Cluster expansion of a lattice gas on the sawtooth chain: how to share the energy among clusters

The infinite sawtooth chain has sites (0,0) of type A and (1,1) of type B, repeated with period (2,0), with metric R² = x² + y². Each site has an occupation n = 0 or 1, and H = Σ V nᵢnⱼ + Σ W nᵢnⱼnₖ − Σ μ nᵢ, counting each pair once, with couplings labelled by symmetry class. W acts on every image of the right triangle (0,0), (2,0), (1,1) (1/2 per site).

class | R² | example | pairs per site
1 | 2 | (0,0) to (1,1), A–B | 1
2 | 4 | (0,0) to (2,0), A–A | 1/2
3 | 10 | (0,0) to (3,1), A–B | 1

Bound the ground-state energy per site, E₀, for (V₁, V₂, V₃, W, μ) = (5, 1, 1, 1, 11), (12, 5, −3, 4, 18) and (5, 3, 1, 1, 13).

With spatial averages θ = ⟨n⟩, P = ⟨nᵢnⱼ⟩ and T = ⟨nᵢnⱼnₖ⟩, the energy per site is E = V₁P₁ + (1/2)V₂P₂ + V₃P₃ + (1/2)WT − (1/2)μθ_A − (1/2)μθ_B. If a cluster's energy ε averages to E over its symmetry images, then E₀ ≥ min ε. Equal shares divide each coefficient by the number of such terms in the cluster. Optimized shares, from a linear program, move weight between terms that are congruent under the lattice's symmetries. Consistent marginals also allow differences of congruent products that are not in H, which average to zero too. Every bound is checked exactly on all states. The clusters need not be nested, and a site's letter also stands for its value.

sites | cluster | terms in θ_A, θ_B, P₁, P₂, P₃, T | states up to symmetry
5 | a (−2,0), b (0,0), c (2,0), d (−1,1), e (1,1) | 3, 2, 4, 2, 2, 2 | 20
7 | a (−2,0), b (0,0), c (2,0), d (4,0), e (−1,1), f (1,1), g (3,1) | 4, 3, 6, 3, 4, 3 | 72
9 | a (−4,0), b (−2,0), c (0,0), d (2,0), e (4,0), f (−3,1), g (−1,1), k (1,1), l (3,1) | 5, 4, 8, 4, 6, 4 | 272
11 | a (−4,0), b (−2,0), c (0,0), d (2,0), e (4,0), f (−5,1), g (−3,1), k (−1,1), l (1,1), m (3,1), o (5,1) | 5, 6, 10, 4, 8, 4 | 1056

The 5-site cluster can be checked by hand. The table below lists its states up to symmetry, with their sums of the terms in θ_A, θ_B, P₁, P₂, P₃, T, and their energies.
For (5, 1, 1, 1, 11), equal shares for (θ_A, θ_B, P₁, P₂, P₃, T) are (−11/6, −11/4, 5/4, 1/4, 1/2, 1/4), which gives ε₁ ≥ −17/3. Adding (1/12)(ad + ce) − (1/12)(bd + be), which averages to 0, gives ε₁′ ≥ −11/2.
For (12, 5, −3, 4, 18), equal shares are (−3, −9/2, 3, 5/4, −3/2, 1), which gives ε₂ ≥ −12. Adding (17/12)(ad + ce) − (17/12)(bd + be), which averages to 0, gives ε₂′ ≥ −55/6.
For (5, 3, 1, 1, 13), equal shares are (−13/6, −13/4, 5/4, 3/4, 1/2, 1/4), which gives ε₃ ≥ −22/3. Adding (7/24)(ad + ce) − (7/24)(bd + be), which averages to 0, gives ε₃′ ≥ −27/4.

abcde | sums of its terms | 12ε₁ | 12ε₁′ | 4ε₂ | 12ε₂′ | 12ε₃ | 24ε₃′
00000 | 0, 0, 0, 0, 0, 0 | 0 | 0 | 0 | 0 | 0 | 0
00001 | 0, 1, 0, 0, 0, 0 | −33 | −33 | −18 | −54 | −39 | −78
00011 | 0, 2, 0, 0, 0, 0 | −66 | −66 | −36 | −108 | −78 | −156
00100 | 1, 0, 0, 0, 0, 0 | −22 | −22 | −12 | −36 | −26 | −52
00101 | 1, 1, 1, 0, 0, 0 | −40 | −39 | −18 | −37 | −50 | −93
00110 | 1, 1, 0, 0, 1, 0 | −49 | −49 | −36 | −108 | −59 | −118
00111 | 1, 2, 1, 0, 1, 0 | −67 | −66 | −42 | −109 | −83 | −159
01000 | 1, 0, 0, 0, 0, 0 | −22 | −22 | −12 | −36 | −26 | −52
01001 | 1, 1, 1, 0, 0, 0 | −40 | −41 | −18 | −71 | −50 | −107
01011 | 1, 2, 2, 0, 0, 0 | −58 | −60 | −24 | −106 | −74 | −162
01100 | 2, 0, 0, 1, 0, 0 | −41 | −41 | −19 | −57 | −43 | −86
01101 | 2, 1, 2, 1, 0, 1 | −41 | −41 | −9 | −27 | −49 | −98
01110 | 2, 1, 1, 1, 1, 0 | −53 | −54 | −31 | −110 | −61 | −129
01111 | 2, 2, 3, 1, 1, 1 | −53 | −54 | −21 | −80 | −67 | −141
10100 | 2, 0, 0, 0, 0, 0 | −44 | −44 | −24 | −72 | −52 | −104
10101 | 2, 1, 1, 0, 1, 0 | −56 | −55 | −36 | −91 | −70 | −133
10111 | 2, 2, 2, 0, 2, 0 | −68 | −66 | −48 | −110 | −88 | −162
11100 | 3, 0, 0, 2, 0, 0 | −60 | −60 | −26 | −78 | −60 | −120
11101 | 3, 1, 2, 2, 1, 1 | −54 | −54 | −22 | −66 | −60 | −120
11111 | 3, 2, 4, 2, 2, 2 | −48 | −48 | −18 | −54 | −60 | −120

For (5, 1, 1, 1, 11), take vacancies on type A and particles on type B. Its moments (θ_A, θ_B, P₁, P₂, P₃, T) are (0, 1, 0, 0, 0, 0), so E₀ ≤ −11/2. The table gives a lowest state of each cluster under equal shares, and its lower bounds. Gaps, in brackets, are relative to the ordering energy (a uniformly random configuration’s energy minus this one’s), −61/16 + 11/2 = 27/16. Consistent marginals gain nothing over optimized shares on these clusters.

sites | lowest state | equal | optimized
5 | 10111 | −17/3 (9.9%) | −11/2
7 | 1001111 | −73/12 (35%) | −11/2
9 | 100011111 | −367/60 (37%) | −11/2
11 | 11111100001 | −67/12 (4.9%) | −11/2

So E₀ = −11/2. On 5 sites equal shares pick 10111, which, averaged over the cluster's symmetries, gives ⟨bd⟩ = 0 but ⟨ad⟩ = 1, although these are congruent.

For (12, 5, −3, 4, 18), take vacancies only where x ≡ 0 mod 3 (6-site cell). Its moments are (2/3, 2/3, 1/3, 1/3, 2/3, 0), so E₀ ≤ −55/6. Gaps, in brackets, are relative to the ordering energy, −47/8 + 55/6 = 79/24. Consistent marginals gain nothing over optimized shares on these clusters.

sites | lowest state | equal | optimized
5 | 10111 | −12 (86%) | −55/6
7 | 1001111 | −11 (56%) | −55/6
9 | 100011111 | −53/5 (44%) | −55/6
11 | 00110111011 | −383/40 (12%) | −55/6

So E₀ = −55/6.

For (5, 3, 1, 1, 13), take vacancies only where x ≡ 0 mod 4 (4-site cell). Its moments are (1/2, 1, 1/2, 0, 1/2, 0), so E₀ ≤ −27/4. Gaps, in brackets, are relative to the ordering energy, −73/16 + 27/4 = 35/16. Consistent marginals gain nothing over optimized shares on these clusters.

sites | lowest state | equal | optimized
5 | 10111 | −22/3 (27%) | −27/4
7 | 1001111 | −91/12 (38%) | −27/4
9 | 100011111 | −451/60 (35%) | −27/4
11 | 10101111111 | −69/10 (6.9%) | −27/4

So E₀ = −27/4.

The linear programs for the two largest clusters took 0.1 s on 9 sites and 0.6 s on 11 sites.